A quantum dot of 20 unit cubes in three layers

Layer 1:
A B ·
C D ·
E F ·

Layer 2:
G H ·
I J K
L M ·

Layer 3:
N · ·
O P Q
R S T

Layers are stacked along z, with x to the right and y up the page. Bound the lowest eigenvalue λ of the continuum −∇² in the union of A to T, with ψ = 0 on its surface. Where is the coarse lower bound's slack?

Bounds are rounded outwards (lower ones down, upper ones up). Gaps come from the printed bounds.

Enlarging the dot lowers λ, so the enclosing 3×3×3 box gives λ ≥ π²(1/9 + 1/9 + 1/9) ≥ 3.289. The ball of the same volume 20, with a radius just under 1.6839, lies lower too (Faber–Krahn), so λ ≥ π²/1.6839² ≥ 3.480. Along a wall-to-wall chord of length ℓ, the kinetic energy is at least π²/ℓ² per unit probability. Summed over the axis-parallel chords through a point, 1/ℓ² is 1/9 + 1/9 + 1/9 = 1/3 in I, J, O and R; 1/9 + 1/9 + 1/4 = 17/36 in A, C, D, E, F, G, L, M, P and S; 1/9 + 1/4 + 1/4 = 11/18 in B, H and Q; 1/9 + 1/9 + 1 = 11/9 in N; 1/9 + 1/4 + 1 = 49/36 in K and T. So λ ≥ π²/3 ≥ 3.289.

A plane section, which costs at least its own lowest level (certified separately), can replace two of the chords. Each cube then pays for its section and for the chord normal to it.

normal | sections and their lower bounds | a cheapest cube | λ ≥
x | ACEGILNOR 2.19; BDFHJMPS 2.72; KQT 9.58 | I: 2.19 + π²/9 | 3.28
y | CDIJKOPQ 2.72; EFLMRST 3.47; ABGHN 4.69 | C: 2.72 + π²/9 | 3.81
z | GHIJKLM 3.26; NOPQRST 3.47; ABCDEF 3.56 | G: 3.26 + π²/9 | 4.35

The inscribed 2×3×2 box ABCDEFGHIJLM gives λ ≤ 11π²/18 ≤ 6.032. A better trial state mixes the normalized ground states of four boxes, each extended by zero: u₁ on ABCDEFGHIJLM (2×3×2, level 6.032), u₂ on CDEFIJLMOPRS (2×2×3, level 6.032), u₃ on ACEGILNOR (1×3×3, level 12.07) and u₄ on IJKOPQ (3×1×2, level 13.44). Where they overlap, (∫uᵢuⱼ, ∫∇uᵢ·∇uⱼ) is (0.656, 3.06) for u₁u₂; (0.486, 2.27) for u₁u₃ and u₂u₃; (0.184, −0.0506) for u₁u₄; (0.394, 1.84) for u₂u₄; (0.207, 0.684) for u₃u₄. These are rounded to the safe side, and ψ = 10u₁ + 9u₂ + u₃ + 2u₄ has ∫ψ² ≥ 344.92 and ∫|∇ψ|² ≤ 1861.634, so λ ≤ 5.398.

Hersch's method gives each shared face its own number p, and adds p∫ψ² over that face to the energy on one side and −p∫ψ² on the other, which changes nothing in total. Each cube then separates into intervals with these Robin coefficients at their ends (∞ at walls), and λ is at least the lowest cube's level. The table gives each interval's two coefficients and its ground state, with rounded constants and coordinates measured within the cube, and adds up the exact levels, each rounded down.

cube | x ends: ground state | y | z | level ≥
A | (∞, −0.1): sin(1.50x) | (−0.7, ∞): sin(0.921(1−y)) | (∞, −0.4): sin(1.26z) | 2.26 + 0.84 + 1.59 = 4.69
B | (0.1, ∞): sin(1.63(1−x)) | (−0.7, ∞): sin(0.921(1−y)) | (∞, −0.6): sin(1.05z) | 2.66 + 0.84 + 1.10 = 4.60
C | (∞, −0.2): sin(1.43x) | (0.6, 0.7): cos(1.08y − 0.51) | (∞, −0.5): sin(1.17z) | 2.05 + 1.16 + 1.35 = 4.56
D | (0.2, ∞): sin(1.69(1−x)) | (0.6, 0.7): cos(1.08y − 0.51) | (∞, −0.8): sin(0.759z) | 2.85 + 1.16 + 0.57 = 4.58
E | (∞, 0): sin(πx/2) | (∞, −0.6): sin(1.05y) | (∞, −0.6): sin(1.05z) | 2.46 + 1.10 + 1.10 = 4.66
F | (0, ∞): cos(πx/2) | (∞, −0.6): sin(1.05y) | (∞, −0.6): sin(1.05z) | 2.46 + 1.10 + 1.10 = 4.66
G | (∞, 0.2): sin(1.69x) | (−0.9, ∞): sin(0.542(1−y)) | (0.4, 1.7): cos(1.25z − 0.31) | 2.85 + 0.29 + 1.55 = 4.69
H | (−0.2, ∞): sin(1.43(1−x)) | (−1.3, ∞): sinh(0.978(1−y)) | (0.6, ∞): sin(1.88(1−z)) | 2.05 − 0.96 + 3.53 = 4.62
I | (∞, −0.1): sin(1.50x) | (0.5, 0.9): cos(1.11y − 0.42) | (0.5, 0.8): cos(1.08z − 0.44) | 2.26 + 1.22 + 1.15 = 4.63
J | (0.1, 2.9): sin(1.25(1−x) + 0.41) | (0.6, 1.3): cos(1.25y − 0.45) | (0.8, 0.9): cos(1.22z − 0.58) | 1.55 + 1.56 + 1.48 = 4.59
K | (−2.9, ∞): sinh(2.88(1−x)) | (∞, ∞): sin(πy) | (∞, 0.3): sin(1.74z) | −8.31 + 9.86 + 3.03 = 4.58
L | (∞, −0.2): sin(1.43x) | (∞, −0.5): sin(1.17y) | (0.6, 0.7): cos(1.08z − 0.51) | 2.05 + 1.35 + 1.16 = 4.56
M | (0.2, ∞): sin(1.69(1−x)) | (∞, −0.6): sin(1.05y) | (0.6, 0.2): cos(0.848z − 0.62) | 2.85 + 1.10 + 0.71 = 4.66
N | (∞, ∞): sin(πx) | (−1.8, ∞): sinh(1.68(1−y)) | (−1.7, ∞): sinh(1.55(1−z)) | 9.86 − 2.82 − 2.42 = 4.62
O | (∞, 0.1): sin(1.63x) | (0.3, 1.8): cos(1.22y − 0.24) | (−0.8, ∞): sin(0.759(1−z)) | 2.66 + 1.48 + 0.57 = 4.71
P | (−0.1, 1.4): sin(0.892(1−x) + 0.57) | (0.6, ∞): sin(1.88(1−y)) | (−0.9, ∞): sin(0.542(1−z)) | 0.79 + 3.53 + 0.29 = 4.61
Q | (−1.4, ∞): sinh(1.14(1−x)) | (1.2, ∞): sin(2.09(1−y)) | (−0.3, ∞): sin(1.35(1−z)) | −1.31 + 4.37 + 1.82 = 4.88
R | (∞, −0.2): sin(1.43x) | (∞, −0.3): sin(1.35y) | (−0.7, ∞): sin(0.921(1−z)) | 2.05 + 1.82 + 0.84 = 4.71
S | (0.2, 2.2): sin(1.22(1−x) + 0.51) | (∞, −0.6): sin(1.05y) | (−0.2, ∞): sin(1.43(1−z)) | 1.49 + 1.10 + 2.05 = 4.64
T | (−2.2, ∞): sinh(2.14(1−x)) | (∞, −1.2): sinh(0.790y) | (∞, ∞): sin(πz) | −4.58 − 0.63 + 9.86 = 4.65

Hence λ ≥ 4.56, set by C and L, which beats the planes' 4.35. Subdividing tightens this. Each row below uses the optimal p on its grid for the lower bound, and Rayleigh–Ritz with piecewise triquadratic functions for the upper one. Graded parts grow as 1:3:5 from both ends.

parts per side | numbers p | functions | lower | upper | gap/upper | time
1 | 35 | 77 | 4.63 | 4.98 | 7.0% | 9 ms
2 equal | 380 | 915 | 4.73 | 4.92 | 3.9% | 50 ms
4 equal | 3440 | 8711 | 4.806 | 4.893 | 1.8% | 1.3 s
4 graded | 3440 | 8711 | 4.828 | 4.887 | 1.2% | 1.2 s
6 graded | 12060 | 31067 | 4.853 | 4.884 | 0.63% | 17 s

With undivided cubes, the best p makes all 20 levels equal, and their Lagrange multipliers act as probabilities. On the best trial state the 20 inequalities have a total slack of 4.884 − 4.63 ≈ 0.25. The shares, uncertified, are:

cube | multiplier | trial probability | slack
J | 22.7% | 20.8% | 48.1%
I | 16.4% | 17.8% | 5.7%
M | 8.0% | 8.4% | 3.3%
D | 6.9% | 7.6% | 1.6%
L | 6.6% | 7.6% | 0.4%
C | 6.1% | 7.1% | 0.3%
P | 5.7% | 4.7% | 6.8%
O | 4.1% | 3.9% | 6.9%
G | 3.9% | 3.5% | 6.4%
H | 3.6% | 3.1% | 5.4%
S | 3.6% | 3.0% | 5.5%
F | 2.2% | 2.7% | 0.1%
E | 2.1% | 2.6% | <0.1%
R | 2.1% | 2.2% | 0.1%
B | 2.1% | 2.0% | 0.5%
A | 1.8% | 1.9% | 0.1%
K | 0.9% | 0.4% | 3.8%
Q | 0.6% | 0.3% | 1.9%
N | 0.4% | 0.3% | 2.1%
T | 0.2% | 0.1% | 1.0%